Choosing operators to bound an observable: 6 electrons in 5 orbitals of molecular silicon dioxide with its O1–Si–O3 angle at 140°

Molecular silicon dioxide (O₂Si, SMILES O=[Si]=O, with its heavy atoms numbered from the left), with its O1–Si–O3 angle set to 140°. It lies in the yz plane. Bond lengths in Å: O1–Si, Si–O3 1.49. We keep 6 electrons in 5 localized RHF/6-31G* orbitals, and freeze the other 24. Filled in the mean field: 1 = px(O1), 2 = px(O3), 3 = π(Si–O3). Empty: 4 = px(Si), 5 = σ*(O1–Si–O3).

Let a_p and b_p remove an up and a down electron from orbital p, and E_pq = a_p†a_q + b_p†b_q. Then H = Σ h_pq E_pq + ½ Σ (pq|rs) (E_pq E_rs − δ_qr E_ps) is defined by these rounded integrals, with h_pq = h_qp and (pq|rs) = (qp|rs) = (rs|pq). Any others are set to zero. That can drop small repulsion integrals, apart from their mean field, which we add to h. With that and the rounding, this H is only a model of the active space. Energies are in millihartree.
h11 = −2009, h22 = −2726, h33 = −2694, h44 = −1779, h55 = −1781, h12 = 16, h14 = 16, h24 = 280, h35 = −253
(11|11) = 660, (11|22) = 207, (11|33) = 208, (11|44) = 353, (11|55) = 353, (22|22) = 660, (22|33) = 582, (22|44) = 353, (22|55) = 353, (33|33) = 626, (33|44) = 335, (33|55) = 363, (44|44) = 367, (44|55) = 340, (55|55) = 389
(12|12) = 2, (14|14) = 69, (15|15) = 10, (23|23) = 30, (24|24) = 69, (25|25) = 10, (34|34) = 10, (35|35) = 53, (45|45) = 20
(11|12) = −12, (11|14) = −131, (11|24) = 33, (11|35) = −22, (22|12) = −12, (22|14) = 33, (22|24) = −131, (22|35) = 99, (33|12) = −9, (33|14) = 29, (33|24) = −106, (33|35) = 107, (44|14) = 2, (44|24) = 2, (44|35) = 6, (55|14) = −8, (55|24) = −8, (55|35) = 8
(12|14) = 8, (12|24) = 8, (12|35) = −5, (14|24) = −2, (14|35) = 4, (15|25) = 2, (15|45) = 5, (23|25) = 9, (23|34) = −7, (23|45) = −7, (24|35) = −46, (25|34) = −4, (25|45) = 5

E₀ is the lowest energy of this finite-basis H for 6 electrons with total spin 0. ⟨H⟩ is linear in the moments γ_pq = ⟨E_pq⟩ and Γ(pq|rs) = ⟨E_pq E_rs⟩ − δ_qr γ_ps, the spin-free one- and two-electron reduced density matrices (RDMs). As H is real, we can take the state to be real, with γ_pq = γ_qp and Γ(pq|rs) = Γ(rs|pq) = Γ(qp|sr). Minimizing ⟨H⟩ over all values of the moments that meet a chosen set of necessary conditions is a semidefinite program, and gives a lower bound (the variational 2-RDM method, or bootstrap).

Our operators are the excitations E_pq, the triplet excitations M_pq = √6 b_p†a_q, the singlet pairs S_pq = b_q a_p + b_p a_q, the triplet pairs T_pq = √6 a_q a_p, the hole pairs S† and T†, and c_p = √2 a_p and c†. The square roots only clear fractions. Averaging a state over all directions of its spin leaves γ and Γ unchanged, so we always do so, for trial states too. Then γ and Γ determine the averages of our operators' products. Normal ordering gives
⟨E_pq†E_rs⟩ = δ_pr γ_qs + Γ(qp|rs)
⟨M_pq†M_rs⟩ = 3δ_pr γ_qs − Γ(qp|rs) − 2Γ(qs|rp)
⟨S_pq†S_rs⟩ = Γ(pr|qs) + Γ(ps|qr)

The N-representability conditions that we impose are:
- Sum rules, two for the number of electrons and one for the total spin: Σ γ_pp = 6, Σ_r Γ(pq|rr) = 5γ_pq and Σ_r Γ(pr|rq) = −γ_pq.
- Box bounds: 0 ≤ γ_pp ≤ 2, 0 ≤ Γ(pp|qq) ≤ 4, and any other γ is within ±1 and Γ within ±2.
- ⟨A†A⟩ ≥ 0 for each single operator A above.
- The square O†O has ⟨O†O⟩ ≥ 0 for every real combination O of the operators in a chosen basis, so that their moment matrix ⟨A†B⟩ is positive semidefinite. It has a block for each type of operator, and the constant 1 counts as type E. Complete blocks give the P (S, T), Q (S†, T†) and G (E, M) conditions.

This H is small enough to diagonalize, so we do that first. To make a trial state, we take the main kets of the exact lowest state, and optimize and round their amplitudes. This trial state, which we don't normalize, gives an upper bound. In its kets, pq creates the singlet pair a_p†b_q† + a_q†b_p†, and pp creates a_p†b_p†.
ψ = 500|11 22 33⟩ − 33|22 33 44⟩ − 32|11 33 44⟩ − 20|11 22 55⟩ + 19|11 24 35⟩ + 11|11 24 33⟩ + 8|14 22 33⟩ − 7|11 22 35⟩ − 6|11 35 44⟩ − 4|11 22 44⟩ + 4|11 24 55⟩ − 3|11 33 55⟩ − 3|12 33 44⟩ − 3|14 22 35⟩ − 3|22 33 55⟩ − 2|12 35 44⟩ + 2|22 35 44⟩
Its energy is U ≈ −9005.994, and its correlation energy, counted from its first ket, is 18.0. The orbitals hold 1.99, 1.98, 1.99, 0.03 and 0.01 electrons. By the gap we mean U minus the lower bound, and by a gain or loss a rise or fall of the lower bound. We also solve with complete blocks beforehand, and use that bound and E₀ to judge our progress and decide when to stop.

We want to bound X = Γ(35|35) in the lowest state with this number and spin. It is twice the amplitude for moving a pair between orbitals 3 and 5, and is −0.078 in ψ. That lowest state has ⟨H⟩ ≤ U, so we add that to the conditions, and find the least and the greatest X that they allow. We start from 15 operators, and add 15 by a greedy search for the energy's bound. That gives this basis:
Complete blocks: S†
Block E: E14, E24, E32, E35, E42, E45, E53, E54, E55
Block T†: all but T12†, T14†, T24† and T35†

We first find the interval that complete blocks allow, so that we can stop if ours gets nearly as narrow. At each step we look for single operators or groups of up to three that would rule out the solution at either end, and shortlist them by cheap estimates that use ψ. We try each candidate by solving for both ends again, and keep the one that narrows the interval most per operator. Those that we show or work through are picked afterwards: the winner, the best for each end and for the energy, and a sample that favours the better ones. We give each with the lowest eigenvalue that its block would have at each end's solution, and with what it would gain for the energy's own lower bound. The ends are rounded outwards, and their rises and falls follow from the rounded ends. Choices are made before rounding, and ties or very near ties are broken arbitrarily. Gains, losses and computed bounds follow from the rounded gaps, so a very small gain or loss shows as zero. Moments, matrix entries, weights and other diagnostics are each rounded from unrounded values, so they can disagree in the last digits, or show as zero when small. Numbers are computed in floating point unless they are called proved. Proved bounds are also rounded outwards, and the proof rounds U up. By the minimizer we mean the optimal moments, taken near their analytic centre if they aren't unique.

Step 1. Now −0.446 ≤ X ≤ 0.164, and the gap is 16.29. We try 23 candidates, and show 7.
The solution with the least X has Γ(14|22) = −0.03 (0.06 in ψ; coefficient 66 in ⟨H⟩, counting every term with this moment) and Γ(11|14) = 0.09 (0.03 in ψ; coefficient −262 in ⟨H⟩). For A = E14, B = E11 and C = E22,
⟨A†A⟩ = γ44 + Γ(14|41) = 0.06
⟨A†B⟩ = γ14 + Γ(11|14) = 0.17, ⟨B†B⟩ = γ11 + Γ(11|11) = 3.91
⟨A†C⟩ = Γ(14|22) = −0.03, ⟨B†C⟩ = Γ(11|22) = 3.82, ⟨C†C⟩ = γ22 + Γ(22|22) = 3.88
So O = A − 0.7B + 0.7C has ⟨O†O⟩ = −0.15, against 0.026 in ψ.
add | eigenvalue at the least X | at the greatest | rise of the least X | fall of the greatest | gain for the energy
E11, E22 | −0.20 | −0.10 | 0.136 | 0.071 | 8.76
E12 | −0.14 | −0.078 | 0.039 | 0.020 | 3.35
E22 | −0.094 | −0.016 | 0.054 | 0.008 | 2.34
E34 | −0.019 | −0.16 | 0.003 | 0.006 | 0.55
E44 | −0.015 | −0.040 | 0.003 | 0.003 | 0.80
M33, M53 | −0.092 | 0.021 | 0.031 | 0.000 | 0.00
M34, M45 | 0.13 | −0.44 | 0.000 | 0.005 | 0.40
We keep E11 and E22.

Step 2. Now −0.310 ≤ X ≤ 0.093, and the gap is 7.53. We try 20 candidates, and show 5.
The solution with the greatest X has Γ(25|45) = −0.15 (0.00 in ψ; coefficient 10 in ⟨H⟩), γ44 = 0.03, γ55 = 0.02, Γ(25|52) = −0.01 and Γ(45|54) = −0.02. For O = E25 + E54,
⟨O†O⟩ = [γ55 + Γ(25|52)] + [γ44 + Γ(45|54)] + 2Γ(25|45) = 0.01 + 0.01 − 0.30 = −0.28, against 0.025 in ψ.
add | at the least | at the greatest | rise | fall | energy
1 | −0.0033 | −0.0053 | 0.004 | 0.008 | 0.35
E25 | −0.14 | −0.14 | 0.020 | 0.017 | 1.73
E41 | −0.019 | −0.011 | 0.014 | 0.010 | 1.10
E51 | −0.0018 | −0.0023 | 0.000 | 0.000 | 0.03
S33, S55 | −0.062 | 0.016 | 0.004 | 0.000 | 0.00
We keep E25, which moves an electron from σ*(O1–Si–O3) to px(O3).

Step 3. Now −0.290 ≤ X ≤ 0.076, and the gap is 5.80. We try 19 candidates, and show 8.
The solution with the greatest X has Γ(34|54) = 0.13 (0.00 in ψ; coefficient 0 in ⟨H⟩). For A = M34 and B = M45,
⟨A†A⟩ = 3γ44 − 2Γ(33|44) − Γ(34|43) = 0.04
⟨A†B⟩ = −3Γ(34|54) = −0.38, ⟨B†B⟩ = 3γ55 − 2Γ(44|55) − Γ(45|54) = 0
So O = A + B has ⟨O†O⟩ = −0.72, against 0.030 in ψ.
add | at the least | at the greatest | rise | fall | energy
1 | −0.0058 | −0.0031 | 0.006 | 0.007 | 0.31
E15 | −0.10 | −0.093 | 0.016 | 0.015 | 0.88
E21 | −0.019 | −0.016 | 0.011 | 0.007 | 0.30
E34 | −0.095 | −0.12 | 0.005 | 0.010 | 0.33
E41 | −0.019 | −0.012 | 0.016 | 0.015 | 1.13
E44 | −0.040 | −0.018 | 0.019 | 0.011 | 0.74
E51 | −0.0016 | −0.0031 | 0.001 | 0.001 | 0.03
M34, M45 | −0.32 | −0.36 | 0.005 | 0.009 | 0.35
We keep E15, which moves an electron from σ*(O1–Si–O3) to px(O1).

Step 4. Now −0.274 ≤ X ≤ 0.061, and the gap is 4.92. We try 20 candidates, and show 6.
The solution with the greatest X has Γ(14|55) = 0.018 (0.001 in ψ; coefficient −16 in ⟨H⟩) and Γ(14|14) = −0.18 (−0.13 in ψ; coefficient 69 in ⟨H⟩). For A = E14, B = E55, C = E41 and D = E11,
⟨A†A⟩ = γ44 + Γ(14|41) = 0.0215
⟨A†B⟩ = Γ(14|55) = 0.0179, ⟨B†B⟩ = γ55 + Γ(55|55) = 0.035
⟨A†C⟩ = Γ(14|14) = −0.176, ⟨B†C⟩ = Γ(14|55) = 0.018, ⟨C†C⟩ = γ11 + Γ(14|41) = 1.97
⟨A†D⟩ = γ14 + Γ(11|14) = 0.14, ⟨B†D⟩ = Γ(11|55) = 0.02, ⟨C†D⟩ = Γ(11|14) = 0.07, ⟨D†D⟩ = γ11 + Γ(11|11) = 3.97
So O = A − 0.4B + 0.1C − 0.03D has ⟨O†O⟩ = −0.0089, against 0.0054 in ψ.
add | at the least | at the greatest | rise | fall | energy
E12 | −0.0050 | −0.0042 | 0.007 | 0.003 | 0.21
E21 | −0.019 | −0.0057 | 0.010 | 0.004 | 0.37
E33 | −0.0089 | −0.0025 | 0.008 | 0.003 | 0.28
E34 | −0.090 | −0.13 | 0.004 | 0.009 | 0.25
E41 | −0.023 | −0.014 | 0.026 | 0.019 | 1.43
S33, S35, S55 | −0.050 | 0.023 | 0.005 | 0.000 | 0.00
We keep E41, which moves an electron from px(O1) to px(Si).

Step 5. Now −0.248 ≤ X ≤ 0.042, and the gap is 3.49. We try 18 candidates, and show 9.
The solution with the greatest X has Γ(44|55) = 0.039 (0.007 in ψ), Γ(35|44) = 0.028 (0.006 in ψ; coefficient 12 in ⟨H⟩), Γ(35|55) = −0.011 (0.002 in ψ; coefficient 16 in ⟨H⟩), γ44 = 0.027, γ55 = 0.022, Γ(35|53) = 0.002, Γ(44|44) = 0.006 and Γ(55|55) = 0.010. For O = E44 − 0.9 E55 − 0.8 E35,
⟨O†O⟩ = [γ44 + Γ(44|44)] + 0.81[γ55 + Γ(55|55)] + 0.64[γ55 + Γ(35|53)] − 1.8Γ(44|55) − 1.6Γ(35|44) + 1.44Γ(35|55) = 0.033 + 0.026 + 0.015 − 0.070 − 0.045 − 0.016 = −0.057, against 0.045 in ψ.
add | at the least | at the greatest | rise | fall | energy
1 | −0.0033 | −0.0051 | 0.005 | 0.012 | 0.30
E13 | −0.0064 | −0.0014 | 0.002 | 0.000 | 0.00
E23 | −0.0051 | −0.0025 | 0.001 | 0.001 | 0.01
E31 | −0.0080 | −0.0071 | 0.000 | 0.001 | 0.00
E33 | −0.011 | −0.0032 | 0.009 | 0.004 | 0.18
E34 | −0.095 | −0.13 | 0.004 | 0.012 | 0.27
E43 | −0.0015 | −0.0050 | 0.000 | 0.002 | 0.01
E44 | −0.030 | −0.028 | 0.016 | 0.018 | 0.63
M33, M53 | −0.0055 | 0.024 | 0.001 | 0.000 | 0.00
We keep E44, which counts the electrons in px(Si).

Step 6. Now −0.232 ≤ X ≤ 0.024, and the gap is 2.856. We try 17 candidates, and show 9.
The solution with the least X has Γ(11|14) = 0.056 (0.033 in ψ; coefficient −262 in ⟨H⟩) and γ14 = 0.051 (0.030 in ψ; coefficient 32 in ⟨H⟩). For A = E14, B = E11, C = E33 and D = E41,
⟨A†A⟩ = γ44 + Γ(14|41) = 0.0192
⟨A†B⟩ = γ14 + Γ(11|14) = 0.1067, ⟨B†B⟩ = γ11 + Γ(11|11) = 3.969
⟨A†C⟩ = Γ(14|33) = 0.0824, ⟨B†C⟩ = Γ(11|33) = 3.927, ⟨C†C⟩ = γ33 + Γ(33|33) = 3.941
⟨A†D⟩ = Γ(14|14) = −0.168, ⟨B†D⟩ = Γ(11|14) = 0.056, ⟨C†D⟩ = Γ(14|33) = 0.082, ⟨D†D⟩ = γ11 + Γ(14|41) = 1.97
So O = A − 0.34B + 0.3C + 0.08D has ⟨O†O⟩ = −0.0049, against 0.0058 in ψ.
add | at the least | at the greatest | rise | fall | energy
E33 | −0.012 | −0.0030 | 0.012 | 0.007 | 0.434
1 | −0.0037 | −0.0010 | 0.012 | 0.007 | 0.434
E23 | −0.0076 | −0.0029 | 0.004 | 0.002 | 0.073
E34 | −0.085 | −0.10 | 0.005 | 0.009 | 0.327
E43 | −0.0030 | −0.0023 | 0.001 | 0.000 | 0.019
E51 | −0.0016 | −0.00086 | 0.001 | 0.000 | 0.019
M14, M41, M44 | −0.018 | −0.0087 | 0.009 | 0.004 | 0.247
M34, M45 | −0.26 | −0.32 | 0.004 | 0.009 | 0.324
S33, S55 | −0.024 | 0.017 | 0.004 | 0.000 | 0.000
We keep E33, which counts the electrons in π(Si–O3).

Step 7. Now −0.220 ≤ X ≤ 0.017, and the gap is 2.422. We try 15 candidates, and show 7.
The solution with the greatest X has Γ(34|54) = 0.11 (0.00 in ψ; coefficient 0 in ⟨H⟩), γ44 = 0.03, γ55 = 0.02, Γ(34|43) = −0.02 and Γ(45|54) = 0.00. For O = E34 − E45,
⟨O†O⟩ = [γ44 + Γ(34|43)] + [γ55 + Γ(45|54)] − 2Γ(34|54) = 0.01 + 0.02 − 0.22 = −0.19, against 0.010 in ψ.
add | at the least | at the greatest | rise | fall | energy
E21 | −0.0033 | −0.00057 | 0.002 | 0.000 | 0.052
E23 | −0.0053 | −0.0030 | 0.004 | 0.003 | 0.122
E34 | −0.076 | −0.10 | 0.004 | 0.008 | 0.276
E52 | −0.00050 | −0.0010 | 0.000 | 0.000 | 0.024
M14, M41, M44 | −0.015 | −0.0094 | 0.007 | 0.005 | 0.218
M33, M55 | −0.013 | 0.0004 | 0.011 | 0.000 | 0.009
S35, S44 | −0.15 | −0.20 | 0.003 | 0.006 | 0.191
We keep E34, which moves an electron from px(Si) to π(Si–O3).

Step 8. Now −0.216 ≤ X ≤ 0.009, and the gap is 2.146. We try 16 candidates, and show 9.
The solution with the least X has Γ(23|54) = 0.018 (0.009 in ψ; coefficient −14 in ⟨H⟩) and γ33 = 1.975 (1.990 in ψ). For A = E23, B = E45 and C = E54,
⟨A†A⟩ = γ33 + Γ(23|32) = 0.0165
⟨A†B⟩ = Γ(23|54) = 0.0178, ⟨B†B⟩ = γ55 + Γ(45|54) = 0.022
⟨A†C⟩ = Γ(23|45) = 0.0058, ⟨B†C⟩ = Γ(45|45) = −0.0098, ⟨C†C⟩ = γ44 + Γ(45|54) = 0.024
So O = A − 0.9B − 0.5C has ⟨O†O⟩ = −0.0063, against 0.0085 in ψ.
add | at the least | at the greatest | rise | fall | energy
E12 | −0.0015 | −0.0015 | 0.002 | 0.001 | 0.032
E12, E21 | −0.0057 | −0.0054 | 0.007 | 0.004 | 0.122
E13 | −0.0077 | −0.00050 | 0.001 | 0.000 | 0.006
E23 | −0.0069 | −0.0018 | 0.005 | 0.002 | 0.058
E31 | −0.0081 | −0.00037 | 0.001 | 0.000 | 0.004
E51 | −0.0017 | −0.00070 | 0.001 | 0.000 | 0.021
M11, M41 | −0.0045 | −0.0039 | 0.004 | 0.005 | 0.150
M33, M55 | −0.012 | 0.0028 | 0.011 | 0.000 | 0.006
S11, S22, S44 | −0.021 | −0.025 | 0.005 | 0.009 | 0.263
We keep E23, which moves an electron from π(Si–O3) to px(O3).

Step 9. Now −0.211 ≤ X ≤ 0.007, and the gap is 2.088. We try 14 candidates, and show 8.
The solution with the least X has Γ(35|35) = −0.21 (−0.08 in ψ; coefficient 53 in ⟨H⟩). For A = M35 and B = M53,
⟨A†A⟩ = 3γ55 − 2Γ(33|55) − Γ(35|53) = 0.048
⟨A†B⟩ = −3Γ(35|35) = 0.63, ⟨B†B⟩ = 3γ33 − 2Γ(33|55) − Γ(35|53) = 5.90
So O = A − 0.1B has ⟨O†O⟩ = −0.019, against 0.023 in ψ.
add | at the least | at the greatest | rise | fall | energy
E12 | −0.0010 | −0.0012 | 0.001 | 0.000 | 0.040
E21 | −0.0048 | −0.0014 | 0.005 | 0.001 | 0.106
E51 | −0.00088 | −0.00020 | 0.001 | 0.000 | 0.017
M11, M33 | −0.013 | 0 | 0.007 | 0.000 | 0.008
M11, M41 | −0.0045 | −0.0040 | 0.004 | 0.004 | 0.160
M33, M55 | −0.011 | 0.0028 | 0.009 | 0.000 | 0.001
M35, M53 | −0.019 | 0.0081 | 0.009 | 0.000 | 0.000
S11, S22, S44 | −0.020 | −0.024 | 0.006 | 0.010 | 0.296
We keep E21, which moves an electron from px(O1) to px(O3).

Step 10. Now −0.206 ≤ X ≤ 0.006, and the gap is 1.982. We try 13 candidates, and show 9.
The solution with the greatest X has Γ(15|43) = −0.004 (0.000 in ψ; coefficient 0 in ⟨H⟩). For A = E34, B = E15 and C = E43,
⟨A†A⟩ = γ44 + Γ(34|43) = 0.0034
⟨A†B⟩ = Γ(15|43) = −0.00386, ⟨B†B⟩ = γ55 + Γ(15|51) = 0.0046
⟨A†C⟩ = Γ(34|34) = −0.039, ⟨B†C⟩ = Γ(15|34) = −0.016, ⟨C†C⟩ = γ33 + Γ(34|43) = 1.97
So O = A + 0.8B + 0.03C has ⟨O†O⟩ = −0.0012, against 0.0048 in ψ.
add | at the least | at the greatest | rise | fall | energy
E12 | −0.0030 | −0.0061 | 0.002 | 0.003 | 0.083
E13 | −0.0030 | −0.0015 | 0.001 | 0.000 | 0.010
E43 | −0.00039 | −0.0017 | 0.000 | 0.000 | 0.008
M11, M33 | −0.013 | −0.000006 | 0.006 | 0.000 | 0.005
M11, M41 | −0.0056 | −0.0041 | 0.006 | 0.005 | 0.204
M14, M41 | −0.0092 | −0.0074 | 0.004 | 0.004 | 0.158
M33, M55 | −0.010 | 0.0019 | 0.007 | 0.000 | 0.000
M35, M53 | −0.018 | 0.0061 | 0.007 | 0.000 | 0.000
S11, S22, S44 | −0.018 | −0.026 | 0.006 | 0.012 | 0.317
We keep S11, S22 and S44.

Step 11. Now −0.200 ≤ X ≤ −0.006, and the gap is 1.665. We try 18 candidates, and show 9.
The solution with the greatest X has Γ(55|55) = 0.010 (0.004 in ψ) and Γ(11|55) = 0.012 (0.020 in ψ). For A = M55, B = M11 and C = M33,
⟨A†A⟩ = 3γ55 − 3Γ(55|55) = 0.006
⟨A†B⟩ = −Γ(11|55) − 2Γ(15|51) = 0.009, ⟨B†B⟩ = 3γ11 − 3Γ(11|11) = 0
⟨A†C⟩ = −Γ(33|55) − 2Γ(35|53) = −0.021, ⟨B†C⟩ = −Γ(11|33) − 2Γ(13|31) = 0.001, ⟨C†C⟩ = 3γ33 − 3Γ(33|33) = 0.022
So O = A − 0.7B + 0.6C has ⟨O†O⟩ = −0.025, against 0.0043 in ψ.
add | at the least | at the greatest | rise | fall | energy
E12 | −0.00044 | −0.00012 | 0.001 | 0.000 | 0.004
E13 | −0.0043 | −0.00046 | 0.004 | 0.000 | 0.000
E31 | −0.0035 | −0.000033 | 0.001 | 0.000 | 0.004
E51 | −0.0022 | −0.0022 | 0.001 | 0.001 | 0.024
E52 | −0.0020 | −0.0044 | 0.001 | 0.002 | 0.037
M11, M33, M55 | −0.018 | −0.014 | 0.010 | 0.004 | 0.145
M33, M55 | −0.0094 | −0.0087 | 0.007 | 0.002 | 0.009
S12, S24, S55 | −0.010 | −0.014 | 0.002 | 0.003 | 0.080
S55 | −0.0080 | −0.0090 | 0.001 | 0.002 | 0.045
We keep M11, M33 and M55.

Step 12. Now −0.190 ≤ X ≤ −0.010, and the gap is 1.520. We try 25 candidates, and show 10.
The solution with the greatest X has Γ(11|14) = 0.040 (0.033 in ψ; coefficient −262 in ⟨H⟩). For A = M11, B = M14 and C = M21,
⟨A†A⟩ = 3γ11 − 3Γ(11|11) = 0.0007
⟨A†B⟩ = 3γ14 − 3Γ(11|14) = −0.009, ⟨B†B⟩ = 3γ44 − 2Γ(11|44) − Γ(14|41) = 0.028
⟨A†C⟩ = −3Γ(11|12) = −0.008, ⟨B†C⟩ = −3Γ(12|14) = −0.008, ⟨C†C⟩ = 3γ11 − 2Γ(11|22) − Γ(12|21) = 0.04
So O = A + 0.3B + 0.2C has ⟨O†O⟩ = −0.0047, against 0.00046 in ψ.
add | at the least | at the greatest | rise | fall | energy
E43 | −0.0039 | −0.0011 | 0.001 | 0.000 | 0.021
M14, M21 | −0.0043 | −0.0056 | 0.002 | 0.004 | 0.193
M12, M14, M21 | −0.0092 | −0.013 | 0.003 | 0.007 | 0.239
M14 | −0.0019 | −0.0027 | 0.001 | 0.002 | 0.099
M14, M35, M53 | −0.019 | −0.0028 | 0.003 | 0.002 | 0.116
M35 | −0.0021 | −0.000021 | 0.001 | 0.000 | 0.003
M41 | −0.0015 | −0.0021 | 0.001 | 0.001 | 0.076
S12 | −0.00021 | −0.00029 | 0.000 | 0.000 | 0.005
S33, S55 | −0.028 | −0.0060 | 0.004 | 0.002 | 0.078
S55 | −0.0089 | −0.0046 | 0.001 | 0.001 | 0.032
We keep M14 and M21.

Step 13. Now −0.188 ≤ X ≤ −0.014, and the gap is 1.327. We try 26 candidates, and show 7.
The solution with the least X has Γ(35|35) = −0.188 (−0.08 in ψ; coefficient 53 in ⟨H⟩), Γ(45|45) = −0.0048 (0.002 in ψ; coefficient 20 in ⟨H⟩), Γ(22|22) = 1.98, Γ(23|23) = 0.01, Γ(24|24) = −0.15, Γ(25|25) = −0.034, Γ(33|33) = 1.97, Γ(34|34) = −0.031, Γ(44|44) = 0.022 and Γ(55|55) = 0.0149. For O = S55 + 0.5 S44 + 0.1 S33 + 0.06 S22,
⟨O†O⟩ = 2Γ(55|55) + 0.5Γ(44|44) + 0.02Γ(33|33) + 0.0072Γ(22|22) + 2Γ(45|45) + 0.4Γ(35|35) + 0.24Γ(25|25) + 0.2Γ(34|34) + 0.12Γ(24|24) + 0.024Γ(23|23) = 0.094 (diagonal) − 0.117 (cross terms) = −0.023, against 0.022 in ψ.
add | at the least | at the greatest | rise | fall | energy
E31 | −0.0021 | −0.00038 | 0.000 | 0.000 | 0.002
E52 | −0.00064 | −0.0028 | 0.000 | 0.001 | 0.016
M12 | −0.0026 | −0.010 | 0.001 | 0.003 | 0.046
M35, M53 | −0.012 | −0.00039 | 0.002 | 0.000 | 0.002
S14 | −0.0015 | −0.0012 | 0.000 | 0.001 | 0.018
S33, S55 | −0.029 | −0.0081 | 0.004 | 0.002 | 0.070
S55 | −0.0092 | −0.0065 | 0.001 | 0.001 | 0.033
We keep M12, which moves an electron from px(O3) to px(O1) and flips its spin.

Step 14. Now −0.187 ≤ X ≤ −0.017, and the gap is 1.281. We try 24 candidates, and show 9.
The solution with the least X has Γ(35|35) = −0.187 (−0.08 in ψ; coefficient 53 in ⟨H⟩), Γ(45|45) = −0.0052 (0.002 in ψ; coefficient 20 in ⟨H⟩), Γ(22|22) = 1.98, Γ(23|23) = 0.01, Γ(24|24) = −0.15, Γ(25|25) = −0.034, Γ(33|33) = 1.97, Γ(34|34) = −0.031, Γ(44|44) = 0.022 and Γ(55|55) = 0.0151. For O = S55 + 0.6 S44 + 0.1 S33 + 0.06 S22,
⟨O†O⟩ = 2Γ(55|55) + 0.72Γ(44|44) + 0.02Γ(33|33) + 0.0072Γ(22|22) + 2.4Γ(45|45) + 0.4Γ(35|35) + 0.24Γ(25|25) + 0.24Γ(34|34) + 0.144Γ(24|24) + 0.024Γ(23|23) = 0.100 (diagonal) − 0.124 (cross terms) = −0.024, against 0.023 in ψ.
add | at the least | at the greatest | rise | fall | energy
E12 | −0.00038 | −0.00035 | 0.000 | 0.000 | 0.003
M41, M53 | −0.010 | −0.0012 | 0.001 | 0.000 | 0.007
S24 | −0.00059 | −0.0010 | 0.000 | 0.000 | 0.009
S33 | −0.00092 | −0.0015 | 0.000 | 0.001 | 0.020
S33, S55 | −0.029 | −0.014 | 0.004 | 0.002 | 0.078
S35 | −0.0031 | −0.0017 | 0.000 | 0.000 | 0.011
S55 | −0.0095 | −0.013 | 0.001 | 0.001 | 0.043
T14†, T24† | −0.0035 | −0.0054 | 0.002 | 0.002 | 0.061
T14†, T24†, T35† | −0.0053 | −0.010 | 0.002 | 0.002 | 0.069
We keep S33 and S55.

We have added 21 operators. We stop here to keep the program small. A greedy search for the energy's bound, in which we allow larger groups, would have added the constant, E11, E12, E15, E21, E22, E23, E25, E33, E34, E41, M11, M14, M21, M33, M55, S11, S22, S33, S44 and S55 instead.
basis | least X | greatest X | energy's gap
chosen for X | −0.183 | −0.019 | 1.203
chosen for the energy | −0.183 | −0.019 | 1.222
complete | −0.169 | −0.033 | 0.865

For a proof, we bound H + fX from below with our basis, where 1/|f| is about the multiplier of the energy condition at each end. The certificates, rounded to rational numbers and verified in exact arithmetic, prove that in every state with this number and spin:
⟨H⟩ + 36X ≥ −9012.58, so ⟨H⟩ ≤ −9005.99 gives X ≥ −0.184.
⟨H⟩ − 28X ≥ −9005.45, so ⟨H⟩ ≤ −9005.99 gives X ≤ −0.019.
So we have proved −0.184 ≤ X ≤ −0.019 in the lowest state of this H with this number and spin. The exact state from our earlier diagonalization has X ≈ −0.081.